Weighted cluster bounds for the t–J model on the dice lattice at n = 5/6

Spin-½ electrons move on an infinite two-dimensional lattice with sites A, B and C in each cell, and the operators c are projected so that no site is doubly occupied. Each cell's bonds, with the far end's cell offset in brackets, are A–B, B–A(1,0), C–A(1,0), B–A(0,1), C–A(0,1), C–A(1,1). Coordination numbers are 6 for A, and 3 for B and C.

  H = Σ_bonds [−t T_ij + J(S_i·S_j − (1/4) n_i n_j)],

with T_ij = Σ_σ (c†_iσ c_jσ + h.c.), n_i = n_i↑ + n_i↓ and S_i the spin at i. Here t = 1 and J = 0.4. There are n = 5/6 electrons per site, or 5/2 per cell, and e is the ground-state energy per site. How well do clusters of 2 to 10 sites bound e from below?

Bounds are rounded outwards (lower ones down, upper ones up), and levels are rounded down unless marked “about”. Unless stated otherwise, gaps and percentages come from the printed numbers.

Single bonds. Sharing each site's terms equally among its bonds writes H − μ Σ n_i, with μ = 2.5, as a sum of two-site operators h.
  6 per cell (1 = A, 2 = B): h = −T_12 + 0.4 S_1·S_2 − 0.1 n_1 n_2 − (5/12) n_1 − (5/6) n_2. With N = 0 to 2 electrons the lowest levels are 0, −0.625 − (1/24)√601 ≥ −1.6465 and −1.65.
A cell has ⟨Σ n_i⟩ = 2.5, so e ≥ [6 × (−1.65) + 2.5 × 2.5]/3 ≥ −1.2167.

Upper bounds come from trial states. Uncorrelated sites, filled at random, have energy −5/36. A Fermi sea with one fixed spin direction on each site in a doubled cell (a net spin of 0.25 per site, densities that differ by up to 0.53 on equivalent sites) gives e ≤ −0.5724. Separate strips holding 8/9 of the bonds, in matrix-product states of bond dimension 120, give e ≤ −0.6740. A gap is the distance from a lower bound to −0.6740, relative to the energy −5/36 + 0.6740 ≈ 0.5351 gained over the uncorrelated sites.

Anderson's clusters. Averaging a ground state over the lattice's symmetries keeps its energy and gives equivalent terms equal means. The equivalent sites are B ~ C. So if a cluster operator h has the same total coefficient, for each type of term, as one cell of H − μ Σ n_i, then 3e − 2.5μ = ⟨h⟩, which is at least the lowest level λ of h over all sectors of particle number and Sᶻ. Each bound has its own best μ, and a cluster's means refer to a mixture of the lowest states of h with the right density. The table gives the lower bound on e when each total is shared equally, and when the shares are optimized. Sites are named by position, so B10 is site B of cell (1,0).
row | sites | shape | bonds | largest sector | equal weights | optimized | gap | seconds
(a) | B00 C00 A01 | path | 2 | 6 | −1.1142 | −1.1142 | 82% | <0.1
(b) | A00 B00 A01 | path | 2 | 6 | −1.1326 | −1.1326 | 86% | <0.1
(c) | B00 C00 A01 A10 | 4-ring | 4 | 12 | −0.9379 | −0.9379 | 49% | <0.1
(d) | A00 B00 A01 A10 | star | 3 | 12 | −1.0053 | −1.0053 | 62% | <0.1
(e) | B00 C00 A01 B01 A10 | 4-ring, one dangling site | 5 | 30 | −0.9492 | −0.9193 | 46% | 0.1
(f) | A00 B00 C00 A01 A10 | 4-ring, one dangling site | 5 | 30 | −0.9502 | −0.9186 | 46% | 0.1
(g) | B00 C00 A01 B01 A10 A11 | two 4-rings | 7 | 90 | −0.8972 | −0.8797 | 38% | 0.2
(h) | A00 B00 C00 A01 A10 A11 | 4-ring, two dangling sites | 6 | 90 | −0.9536 | −0.9004 | 42% | 0.1
(i) | B00 C00 A01 B01 A10 B10 A11 | three 4-rings | 9 | 210 | −0.8614 | −0.8502 | 33% | 0.2
(j) | A00 B00 C00 A01 B01 A10 A11 | two 4-rings, one dangling site | 8 | 210 | −0.9227 | −0.8772 | 38% | 0.6
(k) | B00 C00 A01 B01 C01 A10 B10 A11 | three 4-rings, one dangling site | 10 | 560 | −0.8803 | −0.8435 | 32% | 0.9
(l) | A00 B00 C00 A01 B01 A02 A10 A11 | two 4-rings, two dangling sites | 9 | 560 | −0.9192 | −0.8741 | 37% | 0.9
(m) | B00 C00 A01 B01 C01 A02 A10 B10 A11 | four 4-rings | 12 | 1680 | −0.8649 | −0.8347 | 30% | 4
(n) | A01 B01 C01 A02 C10 A11 B11 A12 A21 | three 4-rings, one dangling site | 11 | 1680 | −0.9004 | −0.8471 | 32% | 4
(o) | B01 C01 A02 B02 C10 A11 B11 C11 A12 A21 | five 4-rings | 14 | 4200 | −0.8516 | −0.8210 | 27% | 3
(p) | C00 A01 B01 C01 A02 A10 B10 C10 A11 B11 | three 4-rings, two dangling sites | 12 | 4200 | −0.9078 | −0.8054 | 25% | 5
With equal weights (e), (f), (h), (j), (k), (l), (m), (n) and (p) each lose to some smaller cluster. Optimized, (i) with 7 sites beats every equal-weight row. At equal size, optimized (p) beats (o) despite having fewer bonds.

Number the sites as listed, from 1. Row (e) has bonds 13 15 23 25 34. Its optimized weights, at μ = 2.16, round to
  h = −3.01(T_13 + T_23)/2 − 2.7(T_15 + T_25)/2 − 0.29 T_34 + 1.3(S_1·S_3 + S_2·S_3)/2 + 0.8(S_1·S_5 + S_2·S_5)/2 + 0.3 S_3·S_4 − 0.9(n_1 n_3 + n_2 n_3)/2 − 0.24(n_1 n_5 + n_2 n_5)/2 + 0.54 n_3 n_4 − 1.07 n_3 − 1.09 n_5 − 3.54(n_1 + n_2)/2 − 0.78 n_4.
With 0, 1, 2, … electrons the lowest levels are about 0.00, −4.31, −7.32, −7.95, −8.160, −8.157. The proved minimum gives e ≥ [−8.1596 + 2.16 × 2.5]/3 ≥ −0.9199. A separate certificate, not shown, has less rounded coefficients, and its own minimum over all particle numbers gives −0.9193.

Row (f) has bonds 12 24 25 34 35. Its optimized weights, at μ = 2.14, round to
  h = −0.78 T_12 − 2.59(T_24 + T_25)/2 − 2.63(T_34 + T_35)/2 + 0.26 S_1·S_2 + 1.59(S_2·S_4 + S_2·S_5)/2 + 0.55(S_3·S_4 + S_3·S_5)/2 + 0.08 n_1 n_2 − 0.45(n_2 n_4 + n_2 n_5)/2 − 0.23(n_3 n_4 + n_3 n_5)/2 − 0.48 n_1 − 1.66(n_4 + n_5)/2 − 2.36 n_2 − 1.92 n_3.
The levels are about 0.00, −4.25, −7.32, −7.99, −8.107, −8.108. The proved minimum gives e ≥ [−8.1076 + 2.14 × 2.5]/3 = −0.9192. A separate certificate with less rounded coefficients gives −0.9186.

Row (g) has bonds 13 15 23 25 26 34 46. Its optimized weights, at μ = 1.98, round to
  h = −1.68(T_13 + T_34)/2 − 1.26(T_15 + T_46)/2 − 1.4 T_23 − 1.66(T_25 + T_26)/2 + 0.81(S_1·S_3 + S_3·S_4)/2 + 0.47(S_1·S_5 + S_4·S_6)/2 + 0.59 S_2·S_3 + 0.53(S_2·S_5 + S_2·S_6)/2 − 0.48(n_1 n_3 + n_3 n_4)/2 + 0.15(n_1 n_5 + n_4 n_6)/2 + 0.06 n_2 n_3 − 0.33(n_2 n_5 + n_2 n_6)/2 − 0.86 n_3 − 1.12(n_5 + n_6)/2 − 1.86(n_1 + n_4)/2 − 2.1 n_2.
The levels are about 0.00, −3.61, −5.83, −7.07, −7.590, −7.589, −7.588. The proved minimum gives e ≥ [−7.5896 + 1.98 × 2.5]/3 ≥ −0.8799. A separate certificate with less rounded coefficients gives −0.8797.

Row (i) has bonds 13 15 23 25 27 34 47 56 67. In its certificate, at μ = 1.96, h is the sum over rows of the coefficient times the average of the operators.
operators | equal share | mean at equal shares (uncertified) | optimized coefficient, rounded
T_ij, total −6:
  T_13, T_15, T_34, T_47, T_56, T_67 | 2/3 | 0.31 | −3.09
  T_23, T_25, T_27 | 1/3 | 0.23 | −2.91
S_i·S_j, total 2.4:
  S_1·S_3, S_1·S_5, S_3·S_4, S_4·S_7, S_5·S_6, S_6·S_7 | 2/3 | −0.20 | 1.5
  S_2·S_3, S_2·S_5, S_2·S_7 | 1/3 | −0.20 | 0.9
n_i n_j, total −0.6:
  n_1 n_3, n_1 n_5, n_3 n_4, n_4 n_7, n_5 n_6, n_6 n_7 | 2/3 | 0.64 | −0.75
  n_2 n_3, n_2 n_5, n_2 n_7 | 1/3 | 0.67 | 0.15
n_i on B and C, total −3.92:
  n_1, n_4, n_6 | 3/4 | 0.85 | −1.55
  n_2 | 1/4 | 0.87 | −2.37
The terms that leave no choice add −1.96(n_3 + n_5 + n_7)/3.
The levels are about 0.00, −3.50, −5.34, −6.20, −7.05, −7.449, −7.451, −7.447. The proved minimum gives e ≥ [−7.4512 + 1.96 × 2.5]/3 = −0.8504. A separate certificate with less rounded coefficients gives −0.8502. Equal weights let ⟨T_13⟩ exceed ⟨T_23⟩ by 0.08, and the optimum brings both to about 0.28.

Reweighting (i) gains 0.0112, or 6.0% of its gap at equal weights. By the unrounded bounds of separate runs, reweighting only T_ij gives 20% of that gain, only n_i n_j gives 4%, only n_i gives 2% and only S_i·S_j gives under 1%. Reweighting all but T_ij gives 36%, all but n_i n_j gives over 99%, all but n_i gives 87% and all but S_i·S_j gives 95%.

The gap 0.1762 of (i) splits among the terms of H by the difference of their uncertified means:
term | coefficient per site | mean in the bound | in the best trial state | part of the gap
T_ij | −2 | 0.2817 | 0.2178 | 0.1278
S_i·S_j | 0.8 | −0.1956 | −0.1347 | 0.0487
n_i n_j | −0.2 | 0.6521 | 0.6544 | −0.0005
These approximate parts add up to 0.1760.

Result: −0.8054 ≤ e ≤ −0.6740, a gap of 25%. The lower bound comes from row (p), by a separate certificate that is not shown. The best mean-field energy found, −0.5724, is too high by 0.1016 to 0.2330.